Bound states of a tree with seven attractive vertices and four leads

The wires are AB, AC, AD, DG, EF, GI, HK, JL of length 1; CE, EH, IJ of length 2. Half-infinite leads start at B, C, F and K. A continuous ψ has the energy ∫ψ′² + Σαψ(vertex)², with α = −3 at L; α = −2 at D, F, G, H, I and K; α = 0 at C and E; α = 2 at A, B and J. Count the levels λ = −κ² below the continuum, and bound them.

Bounds on λ and κ are rounded outwards (lower ones down, upper ones up), and for the supersolution κ coth κℓ is rounded down and κ/sinh κℓ up. Percentages and factors come from the printed bounds, and are rounded up.

For given vertex values, named after the vertices, the least energy is approached with ψ linear on the wires and nearly constant on the leads:

5A² + 3B² + 3C²/2 + 2E² − F² − H²/2 − I²/2 + 7J²/2 − K² − 2L² − 2AB − 2AC − 2AD − CE − 2DG − 2EF − EH − 2GI − 2HK − IJ − 2JL
= 3(B − A/3)² − (F + E)² − (K + H)² + (1/2)(H − E)² + (5/2)(E − C/5)² + (7/5)(C − 5A/7)² + (83/21)(A − 21D/83)² − (21/83)(D + 83G/21)² + (83/21)(G − 21I/83)² − (125/166)(I + 83J/125)² + (479/125)(J − 125L/479)² − (1083/479)L².

With five negative squares, there are exactly five negative levels.

Cutting every wire at its midpoint lowers all levels, and forcing ψ = 0 at a vertex's neighbours raises the lowest. Either way, each attractive vertex is left at the centre of a star, whose κ solves one equation.

vertex | cut star | pinned star
D, G | κ[2 tanh(κ/2)] = 2, κ ≤ 1.544 | unbound: Σ1/ℓ = 2 ≥ 2
F, K | κ[1 + tanh(κ/2)] = 2, κ ≤ 1.279 | κ[1 + coth(κ)] = 2, κ ≥ 0.796
H, I | κ[tanh(κ/2) + tanh(κ)] = 2, κ ≤ 1.362 | κ[coth(κ) + coth(2κ)] = 2, κ ≥ 0.742
L | κ[tanh(κ/2)] = 3, κ ≤ 3.244 | κ[coth(κ)] = 3, κ ≥ 2.98

So −10.6 ≤ λ₁ ≤ −8.88.

For given vertex values, the least energy plus κ²∫ψ² is a quadratic form. Its matrix Q has the diagonal α + κ×(leads) + Σκ coth κℓ and the off-diagonals −κ/sinh κℓ. At κ = 3, (κ coth κℓ, κ/sinh κℓ) is (3.014, 0.300) for ℓ = 1; (3.000, 0.015) for ℓ = 2. Rounded down and applied to (1, 1, 1, 1, 1, 1, 1, 1, 1, 1, 1, 22), Q gives

A: 11.042×1 − 0.300×(1 + 1 + 1) = 10.142
B: 8.014×1 − 0.300×1 = 7.714
C: 9.014×1 − 0.300×1 − 0.015×1 = 8.699
D: 4.028×1 − 0.300×(1 + 1) = 3.428
E: 9.014×1 − 0.015×(1 + 1) − 0.300×1 = 8.684
F: 4.014×1 − 0.300×1 = 3.714
G: 4.028×1 − 0.300×(1 + 1) = 3.428
H: 4.014×1 − 0.015×1 − 0.300×1 = 3.699
I: 4.014×1 − 0.300×1 − 0.015×1 = 3.699
J: 8.014×1 − 0.015×1 − 0.300×22 = 1.399
K: 4.014×1 − 0.300×1 = 3.714
L: 0.014×22 − 0.300×1 = 0.008

Such a positive vector with no negative row (a supersolution) makes Q positive semidefinite, so λ₁ ≥ −9. In general Q has one negative pivot for each level below −κ². Take the pivots from A to L.

At κ = 2.997 they are 11.0, 8.00, 9.00, 4.02, 9.01, 4.00, 4.00, 4.01, 3.99, 8.01, 3.99, 0.00074, and at 2.996 the negative one is L's −0.00025, so −8.9821 ≤ λ₁ ≤ −8.9760.
At κ = 1.373 they are 6.68, 4.85, 4.23, 1.04, 4.32, 0.806, 0.590, 0.937, 0.0085, 1.28, 0.345, −1.87, and at 1.372 the negative ones are J's −13 and L's −1.4, so −1.8852 ≤ λ₂ ≤ −1.8823.
At κ = 1.278 they are 6.48, 4.68, 3.97, 0.890, 4.07, 0.625, 0.317, 0.774, −1.10, 4.82, 0.0015, −1.63, and at 1.277 the negative ones are I's −1.1, K's −0.0024 and L's −1.6, so −1.6333 ≤ λ₃ ≤ −1.6307.
At κ = 0.947 they are 5.85, 4.10, 3.09, 0.427, 3.24, −0.0016, −1.16, 4.05, 0.906, 4.18, 0.042, −1.90, and at 0.946 the negative ones are F's −0.0035, G's −1.2, K's −0.15 and L's −1.9, so −0.8969 ≤ λ₄ ≤ −0.8949.
At κ = 0.671 they are 5.44, 3.66, 2.42, 0.115, 2.62, −0.512, −7.23, −0.104, 0.034, −0.208, 8.18, 2.25, and at 0.67 the negative ones are F's −0.51, G's −7.3, H's −0.11, J's −0.50 and L's −0.15, so −0.4503 ≤ λ₅ ≤ −0.4489.

Against those upper bounds, κ² of the deepest cut stars overstates the binding energies by at most 18%, 27%, 47%, a factor of 2.1 and a factor of 4.2, and the supersolution, with κ set just above the numerical ground state's, overstates the first by at most 0.27%.